Bounds from concavity in the Hubbard model on a chain with triangles, 7-rings and four sites per cell at n = 1

Spin-½ electrons move on an infinite one-dimensional lattice with sites A, B, C and D in each cell. Each cell's bonds, with the far end's cell offset in brackets, are of four types:
  α: A–C, A–D
  β: C–D
  γ: A–B(1), B–A(1)
  δ: C–D(1)
Coordination numbers are 4 for A, 2 for B, and 3 for C and D.

  H = −Σ_bonds t T_ij + Σ_sites U d_i,

with T_ij = Σ_σ (c†_iσ c_jσ + h.c.), n_i = n_i↑ + n_i↓ and d_i = n_i↑ n_i↓. Here t = 1 and U = 6. There is n = 1 electron per site, and e is the ground-state energy per site. What do energy bounds at other values of U prove about w = ⟨∂H/∂U⟩ per site, in any ground state at U = 6?

Bounds on e and w are rounded outwards (lower ones down, upper ones up). Gaps come from the printed numbers.

Here w = 0.25⟨d_i on A⟩ + 0.25⟨d_i on B⟩ + 0.5⟨d_i on C and D⟩, averaged over equivalent terms. The ground state at U = 6 is a trial state at any other U, so e(U) ≤ e(6) + (U − 6)w. A lower bound at a larger U therefore limits w from below, and one at a smaller U from above.

Lower bounds come from Anderson's argument. In a symmetry-averaged state equivalent terms have equal means, so one cell of H − μ Σ n_i has the same mean as any cluster operator h with the same total coefficient for each type of term. That mean is at least the lowest level of h over all particle numbers, or the sum of these if several clusters share h. The equivalent sites are C ~ D. The coefficients are optimized on the sites A0 C0 D0 D1 (I) and A0 B1 A2 B3 (II), and then on A0 B1 C1 A2 C2 D2 B3 D3, there with T_ij and S_i·S_j allowed on further pairs (S_i the spin at i), in 36 s a point. Sites are named by position, so B1 is site B of cell 1. Upper bounds are from matrix-product states of bond dimension up to 56. The gap between the two is given relative to the energy that the upper bound gains over uncorrelated sites, filled at random so as to minimize just the on-site terms. These have energy 0.

At U = 6, with sites numbered from 1 as listed, the coefficients on four sites, at μ = 2.72, round to
  h on I = −1.42 T_12 − 0.58 T_13 − T_23 − T_24 + 2.95 d_1 + 9.89 d_2 + 0.92 d_3 + 1.19 d_4 − 1.76 n_1 − 4.87 n_2 − 0.56 n_3 − 0.01 n_4.
  h on II = −0.64 T_12 − T_23 − 0.36 T_34 + 0.3 d_1 + 2.75 d_3 + 5.57 d_2 + 0.43 d_4 + 0.08 n_1 − 1.04 n_3 − 2.72 n_2.
With 0, 1, 2, … electrons the lowest levels are about 0.00, −5.82, −8.75, −9.043, −9.048, −8.58, −7.44, −5.25, 0.55 on I; 0.00, −3.29, −4.84, −4.935, −4.934, −4.48, −3.94, −1.85, 1.69 on II. The proved minima give e ≥ [−9.0479 − 4.9353 + 2.72 × 4]/4 ≥ −0.776. A separate certificate, not shown, has less rounded coefficients, and its own minima over all particle numbers give −0.775.

At U = 12, the coefficients on four sites, at μ = 5.75, round to
  h on I = −1.47 T_12 − 0.53 T_13 − T_23 − T_24 + 5.99 d_1 + 21.44 d_2 + 1.88 d_3 + 0.68 d_4 − 3.31 n_1 − 10.62 n_2 − 0.96 n_3 + 0.08 n_4.
  h on II = −0.66 T_12 − T_23 − 0.34 T_34 + 0.31 d_1 + 5.7 d_3 + 11.63 d_2 + 0.37 d_4 + 0.06 n_1 − 2.5 n_3 − 5.77 n_2 + 0.02 n_4.
The levels are about 0.00, −11.11, −15.02, −15.778, −15.781, −15.10, −13.96, −10.88, 0.37 on I; 0.00, −6.12, −8.839, −8.869, −8.866, −8.45, −8.00, −4.63, 1.63 on II. The proved minima give e ≥ [−15.7807 − 8.8695 + 5.75 × 4]/4 ≥ −0.413. A separate certificate with less rounded coefficients gives −0.411.

The table's other lower bounds, including all those on 8 sites, come from separate certificates that are not shown. Unless stated otherwise, what follows uses the better lower bound in each row.
U | lower bound, 4 sites | lower bound, 8 sites | upper bound | gap
0 | −1.813 | −1.608 | – | –
1.5 | −1.461 | −1.266 | – | –
3 | −1.175 | −0.987 | −0.806 | 22%
4.5 | −0.949 | −0.768 | – | –
6 | −0.775 | −0.606 | −0.505 | 20%
9 | −0.545 | −0.409 | – | –
12 | −0.411 | −0.305 | −0.270 | 13%
18 | −0.272 | −0.202 | – | –
24 | −0.203 | −0.151 | – | –

The chords from U = 6 are:
  to 0: w ≤ (−0.505 + 1.608)/6 ≤ 0.184
  to 1.5: w ≤ (−0.505 + 1.266)/4.5 ≤ 0.170
  to 3: w ≤ (−0.505 + 0.987)/3 ≤ 0.161
  to 4.5: w ≤ (−0.505 + 0.768)/1.5 ≤ 0.176
  to 9: w ≥ (−0.409 + 0.505)/3 ≥ 0.032
  to 12: w ≥ (−0.305 + 0.505)/6 ≥ 0.033
  to 18: w ≥ (−0.202 + 0.505)/12 ≥ 0.025
  to 24: w ≥ (−0.151 + 0.505)/18 ≥ 0.019
So 0.033 ≤ w ≤ 0.161, from U = 12 and 3. The trial state has 0.068 (uncertified). With four sites the range is 0.019 to 0.213. The short chord to 9 is not the best, and over so small a step the gap 0.101 amounts to 0.034 in w.

At U = 3 the best chords go to 6 and 0: w ≥ (−0.606 + 0.806)/3 ≥ 0.066 and w ≤ (−0.806 + 1.608)/3 ≤ 0.268, against 0.145 in the trial state.
At U = 12 the best chords go to 18 and 9: w ≥ (−0.202 + 0.270)/6 ≥ 0.011 and w ≤ (−0.270 + 0.409)/3 ≤ 0.047, against 0.021 in the trial state.
Thus w falls by at least 0.019 from U = 3 to 12. Concavity also fills in the table: e(7.5) is at least the average of −0.606 and −0.409, so at least −0.508, and at most −0.505 + 1.5 × (0.161) ≤ −0.263.